Hydrogen in a hard sphere with a trigonal field

In atomic units and without spin, H = ½p² − 1/r + 0.2(x³ − 3xy²) in the continuum ball r < 3, with ψ = 0 at its wall. Enclose E, the lowest level with L_z ≡ 0 mod 3, even parity in y and odd parity in z. Levels are counted within that sector.

Bounds are rounded outwards (lower ones and floors down, upper ones up). Gaps come from the printed numbers.

Split off U = 0.2(x³ − 3xy²), which is at least −5.4 in the ball. The rest separates, and local energies bound its first levels:
level | orbital (m) | at least | with U = −5.4
1 | 2p (0) | 0.481 | −4.919
2 | 4f (0) | 2.203 | −3.197
3 | 3p (0) | 2.516 | −2.884
4 | 5g (3) | 3.237 | −2.163
5 | 6h (0) | 4.398 | −1.002
6 | 5f (0) | 5.405 | 0.005
7 | 7i (3) | 5.689 | 0.289
8 | 4p (0) | 5.700 | 0.300
9 | 6g (3) | 7.028 | 1.628
10 | 8k (0) | 7.109 | 1.709
11 | 8k (6) | 7.109 | 1.709
12 | 9l (3) | 8.657 | 3.257

Try f = r(3 − r)Y(1, 0), where Y(ℓ, m) are normalized spherical harmonics with Condon–Shortley signs, taken real and going as cos mφ.
  (x³ − 3xy²)Y(1, 0) = r³[−(2√210/105)Y(4, 3)], and ⟨r³⟩ = 63/8.
With ⟨½p²⟩ = 7/6 and ⟨1/r⟩ = 7/12, E ≤ 7/6 − 7/12 ≤ 0.584, and the variance is 0.7526. Temple's bound E ≥ ⟨H⟩ − variance/(ρ − ⟨H⟩) needs a floor ρ under level 2 but above ⟨H⟩, and −3.197 is too low.

To raise it, replace U by sU − 5.4(1 − s), so that every level rises with s. A floor ρ for one level then stays valid at larger s. There, each negative root of (H − ρ)v = μ(H − ρ)²v in a basis gives a floor ρ + 1/μ for one of the levels below (Lehmann). With 123 polynomials, and each s chosen beforehand from their Ritz values:
s | floor used | new floors, from level 1 | seconds, given the matrices
0.25 | 3.257 for level 12 | −3.573, −1.878, −1.549, −0.791, 0.324, 1.332, 1.643, 1.654, 2.906, 3.039, 3.144 | 0.006
0.45 | 2.906 for level 9 | −2.502, −0.871, −0.491, 0.331, 1.353, 2.370, 2.708, 2.758 | 0.006
0.5 | 2.708 for level 7 | −2.235, −0.626, −0.226, 0.612, 1.606, 2.628 | 0.005
0.65 | 2.628 for level 6 | −1.437, 0.095, 0.569, 1.458, 2.359 | 0.005
0.8 | 2.359 for level 5 | −0.643, 0.797, 1.366, 2.300 | 0.005
0.95 | 2.300 for level 4 | 0.146, 1.485, 2.165 | 0.006
1 | 2.165 for level 3 | 0.407, 1.711 | 0.004
With ρ = 1.711 as the floor for level 2, the single function f gives about 0.5833 − 0.7526/1.128, so E ≥ −0.09. Three orthogonal functions, each normalized, do better:
function | row of H | row of H² | coefficient
r(3 − r)Y(1, 0) | 0.5833, 0.4949, −0.5214 | 1.0929, 3.2496, −2.7114 | 20
r(3 − r)(r − 15/8)Y(1, 0) | 0.4949, 2.8833, −0.5193 | 3.2496, 15.7239, −5.0801 | −4
r⁴(3 − r)Y(4, 3) | −0.5214, −0.5193, 3.9000 | −2.7114, −5.0801, 28.9745 | 1
That mixture has ⟨H⟩ ≈ 187.4672/417 ≈ 0.4496, ⟨H²⟩ ≈ 129.9657/417 ≈ 0.3117 and variance 0.110, so 0.362 ≤ E ≤ 0.450.

Lehmann's lower bound is Temple's for the best mixture. Here it and Ritz's upper bound use polynomials in r, x, y and z that vanish at the wall, and Δ ≈ 1.30 is the distance to level 2.
degree | functions | Lehmann from 1.711 | Ritz | gap/Δ | seconds, given the matrices
2 | 1 | −0.09 | 0.59 | 0.52 | 0.002
3 | 2 | 0.34 | 0.49 | 0.12 | 0.003
4 | 4 | 0.36 | 0.49 | 0.10 | 0.002
5 | 7 | 0.394 | 0.426 | 0.025 | 0.003
6 | 11 | 0.4044 | 0.4117 | 0.0056 | 0.003
8 | 23 | 0.4073 | 0.4087 | 0.0011 | 0.003
10 | 41 | 0.40766 | 0.40780 | 1.1e-4 | 0.004
12 | 67 | 0.407723 | 0.407738 | 1.2e-5 | 0.005
15 | 123 | 0.40773607 | 0.40773656 | 3.8e-7 | 0.01
The first floor, −3.197, is below E itself.

The best function has ⟨x³ − 3xy²⟩ ≈ −0.898 (f has 0), and its largest weights are 0.9627 on Y(1, 0), 0.0309 on Y(4, 3), 0.0053 on Y(3, 0), 5.1e-4 on Y(7, 6) and 3.9e-4 on Y(5, 0) (uncertified).

Scaling the applied field:
factor | steps in s | level 2's floor before | after | lower | upper
0.1 | 1 | 1.663 | 2.198 | 0.48064 | 0.48065
0.3 | 2 | 0.583 | 2.157 | 0.47574 | 0.47575
0.7 | 5 | −1.577 | 1.951 | 0.44889 | 0.44890
1 | 7 | −3.197 | 1.711 | 0.40773 | 0.40774
At factor 1.3 no bound was found.